Covering a molecule with small reduced density matrices: 7 electrons in 6 orbitals of the radical [CH]=CCN with its H5–C1–C2–C3 dihedral at 180°

The radical C₃H₆N (SMILES [CH]=CCN, with its heavy atoms numbered from the left), turned about its C1–C2 bond so that the dihedral H5–C1–C2–C3 is 180° (from 179°). Bond lengths in Å: C1–C2 1.29; C2–C3 1.52. We keep 7 electrons in 6 atom-centred combinations of ROHF/cc-pVDZ orbitals of the doublet, and freeze the other 24. They are 1 = sp(C2→C3), 2 = sp(C3→C2), 3 = sp(N), 4 = p(C1), 5 = p(C2), 6 = sp(C1).

H = Σ h_pq E_pq + ½ Σ (pq|rs)(E_pq E_rs − δ_qr E_ps), where E_pq = a_p†a_q + b_p†b_q, and a and b annihilate up and down electrons. Our bounds are for this finite model, defined by these rounded integrals, with h_pq = h_qp, (pq|rs) = (qp|rs) = (rs|pq) and all others zero. Repulsion integrals under 2 were replaced by their mean field. All energies are in millihartree.
h11 = −2587, h22 = −2336, h33 = −2141, h44 = −2030, h55 = −2350, h66 = −2040, h12 = −464, h13 = −12, h14 = −3, h15 = −24, h16 = −80, h23 = 76, h24 = 2, h25 = −25, h26 = 5, h34 = −4, h35 = 22, h36 = −1, h45 = −126, h46 = −7, h56 = 2
(11|11) = 817, (11|22) = 502, (11|33) = 216, (11|44) = 322, (11|55) = 612, (11|66) = 312, (22|22) = 802, (22|33) = 294, (22|44) = 230, (22|55) = 369, (22|66) = 231, (33|33) = 721, (33|44) = 144, (33|55) = 195, (33|66) = 145, (44|44) = 602, (44|55) = 343, (44|66) = 515, (55|55) = 618, (55|66) = 317, (66|66) = 578
(12|12) = 15, (14|14) = 2, (15|15) = 65, (16|16) = 3, (23|23) = 3, (25|25) = 3, (45|45) = 7, (46|46) = 36, (56|56) = 2
(11|12) = 20, (11|13) = −2, (11|16) = −13, (11|23) = 10, (11|25) = 3, (11|26) = −3, (11|34) = −2, (11|35) = 3, (11|45) = −21, (22|12) = 18, (22|15) = 2, (22|16) = −9, (22|23) = 18, (22|25) = 5, (22|26) = −4, (22|34) = −2, (22|35) = −3, (22|45) = −7, (33|12) = −4, (33|13) = −3, (33|15) = 10, (33|23) = −3, (33|25) = 6, (33|35) = 3, (33|36) = 4, (33|45) = −2, (33|46) = 3, (44|23) = 3, (44|26) = 6, (44|34) = −2, (44|35) = 2, (44|45) = −12, (55|13) = −4, (55|16) = −2, (55|23) = 5, (55|35) = 5, (55|45) = −13, (66|16) = −3, (66|23) = 3, (66|26) = 6, (66|35) = 2, (66|45) = −13
(12|16) = −2, (14|15) = −7, (15|23) = −3, (15|24) = 2, (15|25) = 2, (15|46) = 4, (15|56) = −3, (16|45) = 2, (46|56) = −3

We want to raise a lower bound on the energy E of the lowest doublet by treating small clusters of orbitals exactly. Which clusters should they be, and how much does it matter that they agree where they overlap? The variational 2-RDM (two-electron reduced density matrix) lower bound, or bootstrap, is a semidefinite program. Its unknowns are the one- and two-body moments (expectation values), and it minimizes ⟨H⟩ under conditions that the true state meets. The moments that it finds, the minimizer, need not be those of any state. They can be taken real, and averaged over spin rotations. For an open shell, averaging over rotations makes the program smaller but the bound weaker. We start with the sum rules ⟨N⟩ = 7, ⟨E_pq N⟩ = 7⟨E_pq⟩ and ⟨S²⟩ = ¾, and with ⟨O†O⟩ ≥ 0 for every O that removes two electrons (the P condition), adds two (Q) or moves one (G). At each step we try several further conditions, and keep the cheapest that gains at least three quarters as much as the best.

For orbital 1, say, α1 = a1†a1, β1 = b1†b1, α1′ = 1 − α1, n1 = E11, q1 = n1 − 1, S1 is its spin, and s1 projects on single occupation. A configuration lists the number of electrons in each orbital. The upper bound comes from a trial state, here the lowest doublet eigenvector, at −10257.960. Its main configurations, with their weights rounded down, are 112111 37.3%, 202111 14.4%, 022111 12.2%, 112201 9.1%, 112021 8.6%, 202201 4.2%. Numbers are computed in floating point unless they are called proved. Proved bounds are rounded outwards. Unproved energies and gains can be off by 1 in their last digit, as we round them so that they add up. Working uses the printed numbers, an expectation value given without working uses the unrounded moments, and a 0 may be a small number rounded.

Step 1. P, Q and G give −10264.153, which leaves a gap of 6.193. We show a few of the moments, rounded, in units of 10⁻⁴. We mostly pick ones that differ a lot from the trial state's, or that a test below depends on.
moment | meaning | trial state | minimizer
q4q6 | excess electrons in p(C1) times excess electrons in sp(C1) | −53 | −167
S1·S6 | spin correlation of sp(C2→C3) and sp(C1) | −179 | −254
S4·S5 | spin correlation of p(C1) and p(C2) | −4939 | −5002
S4·S6 | spin correlation of p(C1) and sp(C1) | 562 | 815
S5·S6 | spin correlation of p(C2) and sp(C1) | −630 | −824
E61 | an electron from sp(C2→C3) to sp(C1) | 1463 | 1660
E51² | a pair from sp(C2→C3) to p(C2) | −66 | −167
Against the trial state, the minimizer changes the terms of H that move no electrons by −8.70. Among the others, it saves most on moving an electron from sp(C2→C3) to sp(C1) (−3.88).

Erdahl's T1 condition is ⟨O†O + OO†⟩ ≥ 0 for any sum O of products of three annihilators. The three-body terms cancel. T2 is like T1, but for products of a creator followed by two annihilators. The negative eigenvalues of the whole T1 matrix, over spin orbitals, add up to −1249 in those units, with most weight on products of the orbitals 456 (21%), 124 (11%), 125 (9%) and 245 (6%). Those of T2 add up to −5675, led by 4†45 (6%), 6†45 (5%), 4†46 (5%) and 5†45 (5%).

To find the numbered tests, we scan thousands of simple inequalities at the minimizer, and pick a few that it breaks, favouring short ones with a large estimated gain.

(1) This tests the spins and occupations of p(C1), p(C2) and sp(C1) with the T1 operators u = a4a5b6 and v = a4b5a6, writing (u,v) for ⟨u†v + vu†⟩.
(u,u) = ⟨α4α5β6 + α4′α5′β6′⟩ = ⟨1 − α4 − α5 − β6 + α4α5 + α4β6 + α5β6⟩ = 10000 − 5070 − 4957 − 5017 + 32 + 2230 + 2802 = 20
(v,v) = ⟨α4β5α6 + α4′β5′α6′⟩ = ⟨1 − α4 − β5 − α6 + α4β5 + α4α6 + β5α6⟩ = 10000 − 5070 − 4957 − 5017 + 3366 + 2773 + 2802 = 3897
(u,v) = ⟨−a5†b6†b5a6⟩ = −549
For O = 7u + v, (O,O) = 49(20) + 3897 + 14(−549) = −2809, which is impossible. The trial state gives 1017.

(2) W = 5 S4·S5 − 3 S4·S6 vanishes unless p(C1) has an unpaired electron. If only orbital 5 has one too, W ≥ −15/4, and if only 6 has, W ≥ −¾. If both have, W is ½ in the quartet and −4 or 3 in the doublets. So W ≥ −4 s4.
⟨4 s4 + 5 S4·S5 − 3 S4·S6⟩ = 4(6717) + 5(−5002) − 3(815) = −587, which is impossible. The trial state gives 531.

We can ask that a few orbitals have a positive reduced density matrix, with only the electron numbers and spins that the other orbitals can complete. Its higher moments are new unknowns, shared with any other condition on those orbitals.
A condition's cost is its number of Lagrange multipliers: one for an equation or inequality, and r(r + 1)/2 for each spin block with r rows, which makes 2034 for P, Q and G. Its least eigenvalue is that of its matrix at the current minimizer, in the moments' units, with a row for each distinct product of operators. Its gain is the rise in the bound when we add it and solve again. A density matrix has a row for each allowed state. Higher moments are chosen to make the least eigenvalue as large as possible, even where kept conditions share them.
We rank the small sets of orbitals by an estimate of their gain, and try the leading ones and a few others. Once we have kept two sets of four orbitals, we rank only sets of three, and try a set of four only if a test points to it or it was a runner-up in the last step.
condition | cost | least eigenvalue | gain
density matrix of {1,2,6} | 104 | −1.8 | 0.647
density matrix of {2,4,6} | 104 | −1.3 | 0.155
density matrix of {4,5,6} | 104 | −12 | 1.585
density matrix of {1,4,5,6} | 846 | −3.8 | 3.230
density matrix of {3,4,5,6} | 846 | −3.9 | 1.926
We keep the density matrix of {1,4,5,6}, and the gap falls to 2.963.

T2′ extends T2 by letting each of its two squares add its own single annihilators, on any of the same orbitals, to O. Braces limit O to some orbitals. Doublet or quartet limits O to that spin. An independent density matrix keeps its higher moments to itself, which matters only if it has two or more orbitals in common with another. Three-positivity is ⟨O†O⟩ ≥ 0 for every O with terms of degree one and three, with the three-body moments as new unknowns.
How much of that density matrix was needed? Each of these follows from it, and is tried in its place.
condition | cost | least eigenvalue | gain | part of its gain
T1 on {1,4,5,6} | 220 | −111 | 1.358 | 42%
quartet T2 on {1,4,5,6} | 300 | −54 | 0.579 | 18%
density matrices of {1,4,5}, {1,4,6}, {1,5,6} and {4,5,6} | 416 | −12 | 2.028 | 63%
independent density matrices of {1,4,5}, {1,4,6}, {1,5,6} and {4,5,6} | 416 | – | 1.735 | 54%
T2′ on {1,4,5,6} | 2928 | −161 | 2.143 | 66%
T1 on {1,4,5,6} plus T2′ on {1,4,5,6} | 3148 | – | 2.188 | 68%
three-positivity on {1,4,5,6} | 5732 | −131 | 2.947 | 91%

Step 2.
moment | meaning | trial state | minimizer
q1q6 | excess electrons in sp(C2→C3) times excess electrons in sp(C1) | −125 | −158
S1·S6 | spin correlation of sp(C2→C3) and sp(C1) | −179 | −286
S2·S6 | spin correlation of sp(C3→C2) and sp(C1) | 163 | 265
E61 | an electron from sp(C2→C3) to sp(C1) | 1463 | 1593
E54n5 | an electron from p(C1) to p(C2), times electrons in p(C2) | 4569 | 4546

(3) This tests the amplitude for moving an electron from sp(N) to p(C1) with the T1 operators u = a4a5b5, v = a4b4a5 and w = a3a5b5.
(u,u) = ⟨α4α5β5 + α4′α5′β5′⟩ = ⟨1 − α4 − α5 − β5 + α4α5 + α4β5 + α5β5⟩ = 20
(v,v) = ⟨α4β4α5 + α4′β4′α5′⟩ = ⟨1 − α4 − β4 − α5 + α4β4 + α4α5 + β4α5⟩ = 18
(w,w) = ⟨α3α5β5 + α3′α5′β5′⟩ = ⟨α3′ − α3′α5 − α3′β5 + α5β5⟩ = 1599
(u,v) = ⟨b5†b4 − b5†b4α4 − b5†b4α5⟩ = −6
(u,w) = ⟨−a4†a3 + a4†a3α5 + a4†a3β5⟩ = 179
(v,w) = ⟨−a4†b4†b5a3⟩ = −143
For O = 6u − 5v − w, (O,O) = 36(20) + 25(18) + 1599 − 60(−6) − 12(179) + 10(−143) = −449, which is impossible. The trial state gives 180.

(4) X = q1 + q2 + q6, the electrons in sp(C2→C3), sp(C3→C2) and sp(C1) less 3, takes integer values, so X² ≥ X.
⟨X⟩ = ⟨q1 + q2 + q6⟩ = 462 + (−244) + 62 = 280
⟨X²⟩ = ⟨3 − s1 − s2 − s6 + 2 q1q2 + 2 q1q6 + 2 q2q6⟩ = 30000 − 5794 − 5841 − 9722 + 2(−3949) + 2(−158) + 2(−80) = 269
⟨½X(X − 1)⟩ = ½(269) − ½(280) = −5.5, which is impossible. The trial state gives 5.5.

condition | cost | least eigenvalue | gain if independent | gain
density matrix of {1,2,3} | 104 | 0 | – | 0.000
density matrix of {1,2,4} | 104 | 0.02 | 0.000 | 0.000
density matrix of {1,2,6} | 104 | −1.2 | 0.406 | 0.485
density matrix of {2,4,5} | 104 | 0.16 | 0.000 | 0.000
density matrix of {3,4,5} | 104 | −0.60 | 0.170 | 0.523
density matrix of {1,2,4,6} | 846 | −0.68 | 1.536 | 1.698
density matrix of {1,2,5,6} | 846 | −0.72 | 1.740 | 1.911
density matrix of {3,4,5,6} | 846 | −0.46 | 0.374 | 0.792
We keep the density matrix of {1,2,5,6}, and the gap falls to 1.052.

Step 3.
moment | meaning | trial state | minimizer
S1·S6 | spin correlation of sp(C2→C3) and sp(C1) | −179 | −223
S2·S4 | spin correlation of sp(C3→C2) and p(C1) | 159 | 199
S2·S6 | spin correlation of sp(C3→C2) and sp(C1) | 163 | 150
E53 | an electron from sp(N) to p(C2) | −735 | −787
E61 | an electron from sp(C2→C3) to sp(C1) | 1463 | 1509

The negative eigenvalues of T1 add up to −424, led by 126 (20%), 456 (12%), 124 (12%) and 245 (9%). Those of T2 add up to −1521, led by 6†12 (4%), 4†12 (4%), 5†12 (3%) and 2†24 (3%).

(5) This tests the amplitude for moving an electron from sp(N) to sp(C3→C2) with the T1 operators u = a1a2a6 and v = a1a3a6.
(u,u) = ⟨α1α2α6 + α1′α2′α6′⟩ = ⟨1 − α1 − α2 − α6 + α1α2 + α1α6 + α2α6⟩ = 10000 − 5225 − 4880 − 5019 + 171 + 2514 + 2479 = 40
(v,v) = ⟨α1α3α6 + α1′α3′α6′⟩ = ⟨α3′ − α1α3′ + α1α6 − α3′α6⟩ = 157 − 134 + 2514 − 79 = 2458
(u,v) = ⟨−a2†a3 + a2†a3α1 + a2†a3α6⟩ = −(−787) + (−770) + (−385) = −368
For O = 7u + v, (O,O) = 49(40) + 2458 + 14(−368) = −734, which is impossible. The trial state gives 177.

condition | cost | least eigenvalue | gain if independent | gain
density matrix of {1,2,3} | 104 | 0 | 0.000 | 0.000
density matrix of {1,2,4} | 104 | 0.02 | 0.000 | 0.000
density matrix of {1,3,4} | 104 | 0 | 0.000 | 0.000
density matrix of {3,4,5} | 104 | 0.02 | 0.000 | 0.008
density matrix of {3,5,6} | 104 | 0.02 | 0.000 | 0.000
density matrix of {1,2,3,6} | 846 | −0.66 | 0.382 | 0.625
density matrix of {1,2,4,6} | 846 | −0.20 | 0.020 | 0.113
The last addition has cut the gain of the density matrix of {3,4,5} from 0.523 to 0.008. We keep the density matrix of {1,2,3,6}, and the gap falls to 0.427.

Step 4.
moment | meaning | trial state | minimizer
S1·S5 | spin correlation of sp(C2→C3) and p(C2) | 158 | 171
S2·S4 | spin correlation of sp(C3→C2) and p(C1) | 159 | 142
S3·S5 | spin correlation of sp(N) and p(C2) | −23 | −30
E23 | an electron from sp(N) to sp(C3→C2) | −1559 | −1568
E61 | an electron from sp(C2→C3) to sp(C1) | 1463 | 1473
Against the trial state, the minimizer changes the terms of H that move no electrons by −0.45. Among the others, it saves most on moving an electron from sp(C2→C3) to sp(C1) (−0.21), then an electron from sp(N) to sp(C3→C2) (−0.19), then an electron from sp(N) to p(C2) (−0.13).

condition | cost | least eigenvalue | gain if independent | gain
density matrix of {1,2,4} | 104 | 0.01 | 0.000 | 0.000
density matrix of {1,3,4} | 104 | 0 | 0.000 | 0.000
density matrix of {1,3,5} | 104 | 0 | 0.000 | 0.000
density matrix of {3,4,5} | 104 | 0.02 | 0.000 | 0.015
density matrix of {3,4,6} | 104 | 0.04 | 0.000 | 0.000
density matrix of {1,2,4,6} | 846 | −0.17 | 0.011 | 0.033
The last addition has raised the gain of the density matrix of {3,4,5} from 0.008 to 0.015. We keep the density matrix of {1,2,4,6}, and the gap falls to 0.394.

In one more step we solve with 3 conditions, but find none that narrows the gap, so we stop.

These four additions cost 3384. Leaving out each addition in turn would lose 2.214, 0.185, 0.545 and 0.033. For comparison, P, Q and G would leave 3.280 with the density matrices of all triples at a cost of 2080, or 0.592 with all of T1 at a cost of 2695, or 0.134 with all of T2′ at a cost of 30201.

For the member of the multiplet with Sz = S, which S₊ annihilates, instead of the average over rotations, P, Q and G alone would cost 5772 and leave an energy gap of 2.208.

For the conditions that we kept, the Lagrange multipliers write H as a constant plus terms with nonnegative expectation values (a sum-of-squares certificate, too long to print). Rounding them and the trial state, checking in exact arithmetic and rounding the result outwards proves −10258.355 ≤ E ≤ −10257.959.
Evaluating the certificate in the trial state shows where the remaining gap is, rounded so as to add up: 0.014 in P, 0.037 in Q, 0.199 in G, 0.077 in the density matrix of {1,4,5,6}, 0.034 in the density matrix of {1,2,5,6}, 0.022 in the density matrix of {1,2,3,6} and 0.011 in the density matrix of {1,2,4,6}.